Torsional levels of methyl acrylate

Let φ be the O(terminal)–C–C–C dihedral angle of methyl acrylate (SMILES C=CC(=O)OC), with the dihedral O–C–O–C near 0°. In cm⁻¹, on 2π-periodic functions,

H = −(d/dφ)F(d/dφ) + V, F = 1.63 − 0.22 cos φ + 0.1 cos 2φ,
V = 1050 − 78 cos φ − 992 cos 2φ − 30 cos 3φ + 50 cos 4φ.

V was fitted to MP2/def2-TZVP energies along a relaxed scan (rms error 5 cm⁻¹), and F to the inverse reduced moment of inertia; the rounded numbers define H. Let E₀ < E₁ < … be the levels whose states are even in φ. Bound the ground level E₀ and the spacings above it, and find what they prove about the shape of methyl acrylate. All claims are about this model, not about experiment.

Bounds, including derived ones, the tabulated min U and any figure marked "at least", are rounded outwards (lower ones down, upper ones up). Percentages come from the printed numbers.

Between 0° and 180°, V peaks at 90° (2092.0). The well at 0° has V = 0.000 and V″ = 3516.00, so its harmonic quantum is √(2·1.51000·3516.00) = 103.045 and its harmonic ground level 51.523. The well at 180° has V = 216.000 and V″ = 2820.00, so its harmonic quantum is √(2·1.95000·2820.00) = 104.871 and its harmonic ground level 268.436.

For any S(φ), Barta's inequality with exp S gives E₀ ≥ min U, where U = V − (FS′)′ − FS′². A cosine series S makes U a polynomial in cos φ, whose minimum is checked by Sturm's theorem.

S = 32.37 cos φ gives U ≈ 222.22 + 30.77 cos φ − 197.54 cos 2φ − 82.77 cos 3φ + 76.20 cos 4φ, with the minima 48.88 at 0° and 48.91 at 143°.

S = 33 cos φ + 0.23 cos 2φ gives a U with the minima 51.090 at 7° and 52.898 at 143°.

S = 34.9586946 cos φ + 0.9076986 cos 2φ − 0.51289814 cos 3φ gives a U with the minima 51.299843 at 0°, 51.299843 at 12°, 51.344779 at 68° and 164 at 180°.

cosines in S | best min U found | distance to the upper bound 51.299881, relative to the zero-point energy 51.3 | time
1 | 48.8 | 4.9% | 80 ms
2 | 51.08 | 0.43% | 90 ms
3 | 51.299842 | 7.6×10⁻⁵% | 200 ms

Excited levels need another argument. Keep cos mφ for m ≤ M. Within the omitted waves H ≥ 1.46m², and only the first 4 of them couple back, so a finite matrix bounds every level from below. That floor passes E₂ only from m ≈ √(268.2/1.46) = 13.6. The upper ends are Ritz values, and the results after this table use M = 36. Rows that would repeat the one above are left out.

M | E₀ | E₂ | time
6 | [−197, 91] | [118, 659] | 6 ms
12 | [−29, 53] | [83, 298] | 10 ms
18 | [51.274, 51.308] | [268.1585, 268.1633] | 10 ms
24 | [51.299874, 51.299885] | [268.162871, 268.162872] | 20 ms
30 | [51.299880, 51.299881] | [268.162871, 268.162872] | 20 ms

In this table Barta's bound with 3 cosines is passed at M = 24. The lowest harmonic level, 51.523, is too high by at least 0.22.

With E₁ in [255.1358, 255.1359], the spacing E₁ − E₀ is 203.83 to 203.84. The same truncation works in the other sector, where the bounds are subtracted before rounding. Among sin mφ, the lowest level is 102.31 to 102.32 above E₀. E₀ is about 2040.7 below the lowest peak, at 90°.

Which levels belong to the well at 180°? A Ritz vector's residual, over the certified distance to the neighbouring levels, bounds the error in any probability (Davis–Kahan), here by 9×10⁻⁶. The weights from 90° to 180°, with its symmetric images, are:

level | energy | weight
E₀ | [51.299880, 51.299881] | ≤ 0.001
E₁ | [255.1358, 255.1359] | ≤ 0.001
E₂ | [268.162871, 268.162872] | ≥ 0.999

So E₂ is the first of these levels to lie mostly in that range, and it is below the well's rim, 2092.0. That conformer of methyl acrylate is 216.86 to 216.87 cm⁻¹ above the ground level. Against the well at 0°, the minima alone would say 216.00, and the harmonic levels 216.91.

Gaps and ratios use the printed bounds unless stated. Intermediate decimals and uncertified values are each rounded from full precision.